Error bounds on the dipole moment μ_z of triplet difluorocarbene

Difluorocarbene, CF₂, lies in the yz plane, with z pointing from C along the bisector of its two equal bonds. It has C–F = 1.31 Å and ∠FCF = 120°. Ĥ is the Coulomb Hamiltonian of 14 electrons (10 more are frozen) in 10 orbitals: 4a₁² 3b₂² 1b₁² 5a₁² 1a₂² 4b₂² 6a₁¹ 2b₁¹ of Hartree–Fock (ROHF) in cc-pVDZ, and the 2 virtual combinations closest to the STO-3G space. Its rounded integrals define a finite-basis problem, not the continuum one. Energies are in mEh, with totals counted from E(ROHF) = −236.618 Eh. The spin-averaged Fock levels are 4a₁ −912 (77% on F), 3b₂ −796 (82% on F), 1b₁ −753 (88% on F), 5a₁ −747 (91% on F), 1a₂ −695 (100% on F), 4b₂ −672 (100% on F), 6a₁ −248 (86% on C), 2b₁ −82 (88% on C), 7a₁ 512 (64% on C) and 5b₂ 611 (68% on C). Percentages are uncertified weights of orbitals on sets of like atoms and, below, of vectors in excitations i → a of the ROHF determinant (only the largest are listed).

ψ is the lowest of 1748 ³B₁ states (in C₂v), and A is the dipole moment μ_z, Σqz over all charges q, about the centre of nuclear charge (in D). Operators are projected on these states. Enclose ⟨A⟩ in ψ from the means E, a and standard deviations σ, Δ of Ĥ, A in trial states φ: Ritz vectors in the Hartree–Fock determinant's Krylov spaces. A sharp floor under the second level may be used. Bounds are rounded outwards. Widths are taken from the printed bounds; other table entries, intermediate steps and diagnostics use unrounded values.

As an exception, ratios quoted in the text come from the printed numbers. Bounds on sin θ are rounded up, and the worst-case cos θ down.

The one-electron matrix of A has the rounded eigenvalues −1.24, −1.22, −0.81, −0.72, −0.62, −0.56, 0.32, 2.57, 2.59, 4.66, and the frozen electrons add −0.20. Filling the unrounded ones from either end with 8 up spins and 6 down spins gives A₋ = −7.7 ≤ A ≤ A₊ = 16.2. Shell by shell, ROHF gives −0.197 (frozen electrons) − 2×0.537 (4a₁) − 2×0.579 (3b₂) − 2×0.546 (1b₁) − 2×0.522 (5a₁) − 2×0.722 (1a₂) − 2×0.618 (4b₂) + 4.022 (6a₁) + 2.325 (2b₁) ≈ −0.90. The determinant's Δ² = 2×1.38² (3b₂ → 5b₂) + 1.16² (4a₁ → 6a₁) + 1.15² (5a₁ → 6a₁) + 0.907² (1b₁ → 2b₁) + 0.775² (6a₁ → 7a₁) + 2×0.309² (4a₁ → 7a₁) + … ≈ 2.87², and its σ² = 294² is 15% 4a₁ 3b₂ → 7a₁ 5b₂, 9.8% 3b₂² → 5b₂² and 9.2% 4a₁² → 7a₁². The second ³B₁ level (80% 5a₁ → 6a₁), rounded down, is β = 340. A verified Cholesky factorization of Ĥ − β plus a rank-one term proves that only ψ lies below it (this step needs the whole matrix, and is not timed below).

Write ψ = φ cos θ + χ sin θ, with χ ⊥ φ. Any admixture of levels above β adds to the spread of φ's energy, so (Temple, Eckart) tan θ ≤ σ/(β − E), which for Krylov 2 is 114.6/(340 + 40.3): at worst, sin θ = 0.2886 and cos θ = 0.9574. If B ⪰ 0 has mean b in φ, Cauchy–Schwarz gives ⟨B⟩ ≥ ⟨ψ|B|φ⟩²/b ≥ (b cos θ − Δ sin θ)²/b for a positive bracket (Weinhold). Here a = −0.83 and Δ = 2.669. For B = A + 7.7 the bracket is 6.87×0.9574 − 2.669×0.2886 = 5.81, so ⟨A⟩ ≥ −7.7 + 5.81²/6.87 ≈ −2.8. For B = 16.2 − A the bracket is 17.03×0.9574 − 2.669×0.2886 = 15.53, so ⟨A⟩ ≤ 16.2 − 15.53²/17.03 ≈ 2.1.

The same steps for each trial state, with the milliseconds taken to find it, give:
φ | dimension | ms | E | σ | a | Δ | sin θ ≤ | lower | upper
ROHF | 1 | <0.1 | 0.0 | 294 | −0.90 | 2.87 | 0.655 | −6.2 | 9.1
Krylov 2 | 2 | 3 | −40.3 | 115 | −0.83 | 2.67 | 0.289 | −2.8 | 2.1
Krylov 4 | 4 | 6 | −45.6 | 45.8 | −0.73 | 2.66 | 0.118 | −1.5 | 0.2
Krylov 6 | 6 | 8 | −46.5 | 17.9 | −0.66 | 2.70 | 0.0464 | −0.92 | −0.37
Krylov 8 | 8 | 10 | −46.6 | 9.86 | −0.63 | 2.71 | 0.0256 | −0.78 | −0.48
Krylov 12 | 12 | 14 | −46.7 | 1.93 | −0.623 | 2.73 | 0.00500 | −0.650 | −0.594
Krylov 16 | 16 | 18 | −46.7 | 0.413 | −0.621 | 2.73 | 0.00107 | −0.627 | −0.615
Krylov 24 | 24 | 26 | −46.7 | 0.00744 | −0.62093 | 2.73 | 1.93×10⁻⁵ | −0.62104 | −0.62082

The ROHF value, −0.898185, is first excluded by Krylov 8, and Krylov 24 proves that correlation in this space raises ⟨A⟩ by 0.27714 to 0.27737 D. ⟨A⟩ is negative, as Krylov 6 is the first to prove. The width at Krylov 24 is 0.079% of 0.277, the distance from ROHF's −0.898 to the uncertified true −0.621.

Diagonalization (uncertified) gives E₀ = −46.67 and ⟨A⟩ = −0.620914, and locates the slack. For some of the trial states, the table compares the bound on sin θ that an exact E₀ would allow with the true value, and then shows what the error χ is made of and how much it changes ⟨A⟩:
φ | E − E₀ | Eckart's √((E − E₀)/(β − E₀)) | true sin θ | χ | cosine of χ and (A − a)φ | linear term, sin 2θ ⟨χ, Aφ⟩ | ⟨A⟩ − a
Krylov 2 | 6.4 | 0.13 | 0.077 | 68% singles | 0.48 | 0.20 | 0.21
Krylov 4 | 1.1 | 0.054 | 0.039 | 84% singles | 0.50 | 0.10 | 0.11
Krylov 6 | 0.22 | 0.024 | 0.019 | 90% singles | 0.32 | 0.033 | 0.034
Krylov 8 | 0.060 | 0.013 | 0.0099 | 90% singles | 0.20 | 0.011 | 0.011
Krylov 12 | 0.0022 | 0.0024 | 0.0018 | 84% singles | 0.17 | 0.0016 | 0.0016

At Krylov 4, the bound on sin θ is 3.0 times the truth: it allows for an error only 387 above E₀, while the root-mean-square excitation is 1180.

With Krylov 24's sin θ ≤ 1.93×10⁻⁵, other observables are bounded too:
observable | range | ROHF | a | Δ | lower | upper
C–F midpoint density, the density of all electrons halfway between those nuclei, averaged over the 2 such bonds (in a₀⁻³) | [0.141, 0.39] | 0.3625 | 0.3610343 | 0.0391 | 0.3610328 | 0.3610359
spatial extent, Σr² over the 14 active electrons, about the centre of nuclear charge (in a₀²) | [66.9, 86.4] | 82.7478 | 82.47135 | 3.12 | 82.47123 | 82.47148

Varying C–F, with new orbitals, Krylov 24 gives:
C–F | β − E | σ | sin θ ≤ | range | a | Δ | lower | upper
1.10 Å | 553 | 0.00113 | 2.05×10⁻⁶ | [−6.4, 16.2] | 0.166327 | 2.50 | 0.166316 | 0.166337
1.31 Å | 387 | 0.00744 | 1.93×10⁻⁵ | [−7.7, 16.2] | −0.62093 | 2.73 | −0.62104 | −0.62082
1.50 Å | 245 | 0.0486 | 0.000199 | [−8.9, 16.7] | −1.1037 | 2.97 | −1.1050 | −1.1025
1.80 Å | 95 | 0.880 | 0.00929 | [−10.5, 18.2] | −1.35 | 3.32 | −1.42 | −1.28
2.10 Å | 35 | 1.68 | 0.0484 | [−12, 20.5] | −1.20 | 3.48 | −1.57 | −0.81

So ⟨A⟩ falls at each step up to 1.80 Å, and it has opposite signs at 1.10 Å and 1.31 Å.